A contact force in a quartic potential

(a) A particle on the line has H = −d²/dx² − (1/2)δ(x) + V with V = x⁴ + 9x² + 9|x| (ħ²/2m = 1). Enclose its lowest energy E₀.
(b) As in (a), with V = 9x⁴ + 9x² + 9|x|.

Bounds are rounded outwards (lower ones down, upper ones up). Gaps and percentages come from the rounded numbers as printed.

(a) The ground state is even, so work on x > 0. The energy is ∫(ψ′² + Vψ²) − (1/4)ψ(0)². Completing the square with any W gives ∫((ψ′ + Wψ)² + Uψ²), with U = V + W′ − W², plus a boundary term. The boundary term is (W(0) − 1/4)ψ(0)², so W(0) = 1/4 gives E₀ ≥ inf U.

For W = 1/4, U = x⁴ + 9x² + 9x − 1/16, and
  U + 1/8 = x⁴ + 9x² + 9x + 1/16 ≥ 0
so E₀ ≥ −1/8 > −0.13.

With W = 1/4 + ax, inf U is largest near a = 3.99. For W = 1/4 + 23x/6, U = x⁴ + 9x² + 9x + 23/6 − (529x²/36 + 23x/12 + 1/16), and
  U − 181/48 = x⁴ − 205x²/36 + 85x/12 = x(x − 3/2)²(x + 3) + 19x²/18 + x/3 ≥ 0
so E₀ ≥ 181/48 > 3.77.

With W = 1/4 + ax + bx², inf U is largest near a = 4.77 and b = −1.00. For W = 1/4 + 19x/4 − x², U = x⁴ + 9x² + 9x + 19/4 − 2x − (x⁴ − 19x³/2 + 353x²/16 + 19x/8 + 1/16), and
  U − 75/16 = 19x³/2 − 209x²/16 + 37x/8 = (19/2)x(x − 11/16)² + 69x/512 ≥ 0
so E₀ ≥ 75/16 > 4.68.

Upper bound. In this form of the energy a trial state needs no condition at 0. Take ψ = (1 + 7x/2)φ with φ = e^(−7x/2), so that ψ′/φ = −49x/4. Averaging over the normalized φ², ⟨xⁿ⁺¹⟩/⟨xⁿ⟩ = (n + 1)/7, so ⟨x⟩ = 1/7, ⟨x²⟩ = 2/49, ⟨x³⟩ = 6/343, ⟨x⁴⟩ = 24/2401, ⟨x⁵⟩ = 120/16807 and ⟨x⁶⟩ = 720/117649. Then
  norm = ⟨49x²/4 + 7x + 1⟩ = 1/2 + 1 + 1 = 5/2
  kinetic = ⟨2401x²/16⟩ = 49/8
  potential = ⟨49x⁶/4 + 7x⁵ + 445x⁴/4 + 693x³/4 + 72x² + 9x⟩ = 180/2401 + 120/2401 + 2670/2401 + 297/98 + 144/49 + 9/7 = 40779/4802
Also ψ(0)²/∫φ² = 7, so E₀ ≤ (49/8 + 40779/4802 − 7/4)/(5/2) < 5.15.

Take ψ = (1 + 14x/3 + 35x²/3)φ with φ = e^(−5x), so that ψ′/φ = −175x²/3 − 1/3. Averaging over the normalized φ², ⟨xⁿ⁺¹⟩/⟨xⁿ⟩ = (n + 1)/10, so ⟨x⟩ = 1/10, ⟨x²⟩ = 1/50, ⟨x³⟩ = 3/500, ⟨x⁴⟩ = 3/1250, ⟨x⁵⟩ = 3/2500, ⟨x⁶⟩ = 9/12500, ⟨x⁷⟩ = 63/125000 and ⟨x⁸⟩ = 63/156250. Then
  norm = ⟨1225x⁴/9 + 980x³/9 + 406x²/9 + 28x/3 + 1⟩ = 49/150 + 49/75 + 203/225 + 14/15 + 1 = 1717/450
  kinetic = ⟨30625x⁴/9 + 350x²/9 + 1/9⟩ = 49/6 + 7/9 + 1/9 = 163/18
  potential = ⟨1225x⁸/9 + 980x⁷/9 + 11431x⁶/9 + 6643x⁵/3 + 1387x⁴ + 490x³ + 93x² + 9x⟩ = 343/6250 + 343/6250 + 11431/12500 + 6643/2500 + 4161/1250 + 147/50 + 93/50 + 9/10 = 79439/6250
Also ψ(0)²/∫φ² = 10, so E₀ ≤ (163/18 + 79439/6250 − 5/2)/(1717/450) < 5.05.

So 4.68 ≤ E₀ ≤ 5.05, a gap of 7.3% of the height above the sum of min V and the bare contact level (5.09). Numerically (uncertified) E₀ ≈ 5.027. On the same scale the lower bounds −0.13, 3.77 and 4.68 miss it by 101%, 25% and 6.8%, and the upper bounds 5.15 and 5.05 by 2.4% and 0.45%.

(b) The boundary term is (W(0) − 1/4)ψ(0)², so W(0) = 1/4 gives E₀ ≥ inf U.

For W = 1/4, U = 9x⁴ + 9x² + 9x − 1/16, and
  U + 1/8 = 9x⁴ + 9x² + 9x + 1/16 ≥ 0
so E₀ ≥ −1/8 > −0.13.

With W = 1/4 + ax, inf U is largest near a = 4.78. For W = 1/4 + 47x/10, U = 9x⁴ + 9x² + 9x + 47/10 − (2209x²/100 + 47x/20 + 1/16), and
  U − 231/50 = 9x⁴ − 1309x²/100 + 133x/20 + 7/400 = (x − 7/10)²(9x² + 63x/5 + 1/28) + 73x²/700 + 263x/500 ≥ 0
so E₀ ≥ 231/50 = 4.62.

With W = 1/4 + ax + bx², inf U is largest near a = 5.06 and b = −1.29. For W = 1/4 + 81x/16 − 5x²/4, U = 9x⁴ + 9x² + 9x + 81/16 − 5x/2 − (25x⁴/16 − 405x³/32 + 6401x²/256 + 81x/32 + 1/16), and
  U − 5 = x(x − 5/12)²(119x/16 + 821/624) + (228/13)x(x − 133/288)² ≥ 0
so E₀ ≥ 5.

Upper bound. Take ψ = (1 + 4x)φ with φ = e^(−4x), so that ψ′/φ = −16x. Averaging over the normalized φ², ⟨xⁿ⁺¹⟩/⟨xⁿ⟩ = (n + 1)/8, so ⟨x⟩ = 1/8, ⟨x²⟩ = 1/32, ⟨x³⟩ = 3/256, ⟨x⁴⟩ = 3/512, ⟨x⁵⟩ = 15/4096 and ⟨x⁶⟩ = 45/16384. Then
  norm = ⟨16x² + 8x + 1⟩ = 1/2 + 1 + 1 = 5/2
  kinetic = ⟨256x²⟩ = 8
  potential = ⟨144x⁶ + 72x⁵ + 153x⁴ + 216x³ + 81x² + 9x⟩ = 405/1024 + 135/512 + 459/512 + 81/32 + 81/32 + 9/8 = 7929/1024
Also ψ(0)²/∫φ² = 8, so E₀ ≤ (8 + 7929/1024 − 2)/(5/2) = 14073/2560 < 5.50.

So 5.00 ≤ E₀ ≤ 5.50, a gap of 9.4% of the height above the sum of min V and the bare contact level (5.33). Numerically (uncertified) E₀ ≈ 5.266. On the same scale the lower bounds −0.13, 4.62 and 5.00 miss it by 101%, 12% and 5.0%, and the upper by 4.4%.